One electron on the bare nuclei of C₃H₆S (SMILES C=CCS)

The 10 nuclei of C₃H₆S are fixed by this idealized Z-matrix, in bohr and degrees:
C1
C2 C1 2.55
C3 C2 2.85 C1 124
S4 C3 3.4 C2 109 C1 115
H5 C1 2.05 C2 122 C3 0
H6 C1 2.05 C2 121 C3 180
H7 C2 2.05 C1 119 H5 180
H8 C3 2.05 C2 110 C1 −125
H9 C3 2.05 C2 112 C1 −5
H10 S4 2.55 C3 96 C2 −60
One nonrelativistic electron in ℝ³ has H = −½Δ − Σ Zᵢ/rᵢ in atomic units. We enclose the deepest levels of this ion, C₃H₆S³⁹⁺.

Bounds are rounded outwards (lower ones down, upper ones up). Percentages come from the printed numbers.

Near a nucleus Z, the other 9 attract by Φ + U₁ + U₂ + …, where the multipole Uₗ has the angular mean square (Mₗrˡ)²/(2l+1), so M₁ is the field. Its 1s level should be near e = −Z²/2 − Φ. Distances are shown rounded, but all sums use them unrounded.
S4: Φ = 6/7.04 + 6/5.10 + 6/3.4 + 1/7.60 + 1/8.66 + 1/5.71 + 1/4.52 + 1/4.49 + 1/2.55 ≈ 5.053, so e ≈ −133.053. The fields, 0.52 from C3, 0.23 from C2, 0.15 from H10, 0.12 from C1 and 5 more, combine to M₁ = 0.984; M₂ = 0.188 and M₃ = 0.057.

Cutting space into disjoint balls and their exterior, with Neumann conditions, lowers every level. For a nucleus alone in a ball of radius d, the slopes of hydrogen's regular s and p solutions at Zd give floors, in units of Z²: S (d = 1) has its first two levels above −0.501×256 and −0.126×256; C (d = 0.7) has no level under −0.522×36; H (d = 0.6) has no level under −2.557. In S4's ball the others attract by at most Σ Z/(distance − 1) ≈ 6/6.04 + 6/4.10 + 6/2.4 + 1/6.60 + 1/7.66 + 1/4.71 + 1/3.52 + 1/3.49 + 1/1.55, which rounds up to 6.7. The exterior's potential is harmonic, so it is lowest on some ball's surface. For each ball, here are that attraction, the floors under its first two levels, and the floor under the potential on its surface.
ball | others | first | second | surface
C1 | 9.7 | −28.5 | – | −18.3
C2 | 11.9 | −30.7 | – | −20.5
C3 | 12.7 | −31.5 | – | −21.3
S4 | 6.7 | −135.0 | −39.0 | −22.7
H10 (the worst H) | 13.0 | −15.6 | – | −14.7
So at most one level lies under ρ = −39, set by S4's second level, and the ground energy is at least −135, against −800 for the united atom. The balls tried give no ρ a full hartree above the 1s levels of C, so those aren't enclosed.

With that count, Temple's lower bound lies about σ²/(−39 − e) under the energy of a trial function with variance σ². A plain 1s has σ² ≈ M₁²/Z² + 9M₂²/2Z⁴ + 45M₃²/Z⁶. The factor 1 + Σ Uₗ(1/(lZ²) + r/((l+1)Z)), over l ≤ L, cancels those multipoles and gains about 9M₁²/4Z⁴ + 15M₂²/2Z⁶ + 525M₃²/8Z⁸.
S4: σ² ≈ 0.984²/256 + 0.188²/14564 + 0.057²/372827 ≈ 0.0038, and with every remainder bounded it is at most 0.0038, costing 0.0038/94.1 = 4.0×10⁻⁵. Polarizing gains 3.3×10⁻⁵ + 1.6×10⁻⁸ + 5.0×10⁻¹¹, and leaves σ² ≤ 2.6×10⁻⁶, 1.8×10⁻⁸, 8.1×10⁻⁹ for L = 1, 2, 3.

Temple's and Ritz's bounds take 90 ms of interval arithmetic. The table has the level's enclosure without polarization, its widths before rounding as L grows, and the best enclosure.
level | near | L=0 | widths at L=1, 2, 3 | best | width/Φ
1 | S4 | [−133.052604, −133.052563] | 3×10⁻⁸, 2×10⁻¹⁰, 9×10⁻¹¹ | [−133.052596433, −133.052596431] | 4×10⁻⁸%

To more digits S4's e is in [−133.0525632, −133.0525631], so level 1 lies between 3.32×10⁻⁵ and 3.34×10⁻⁵ below it. The balls' −135 was 1.5% too low.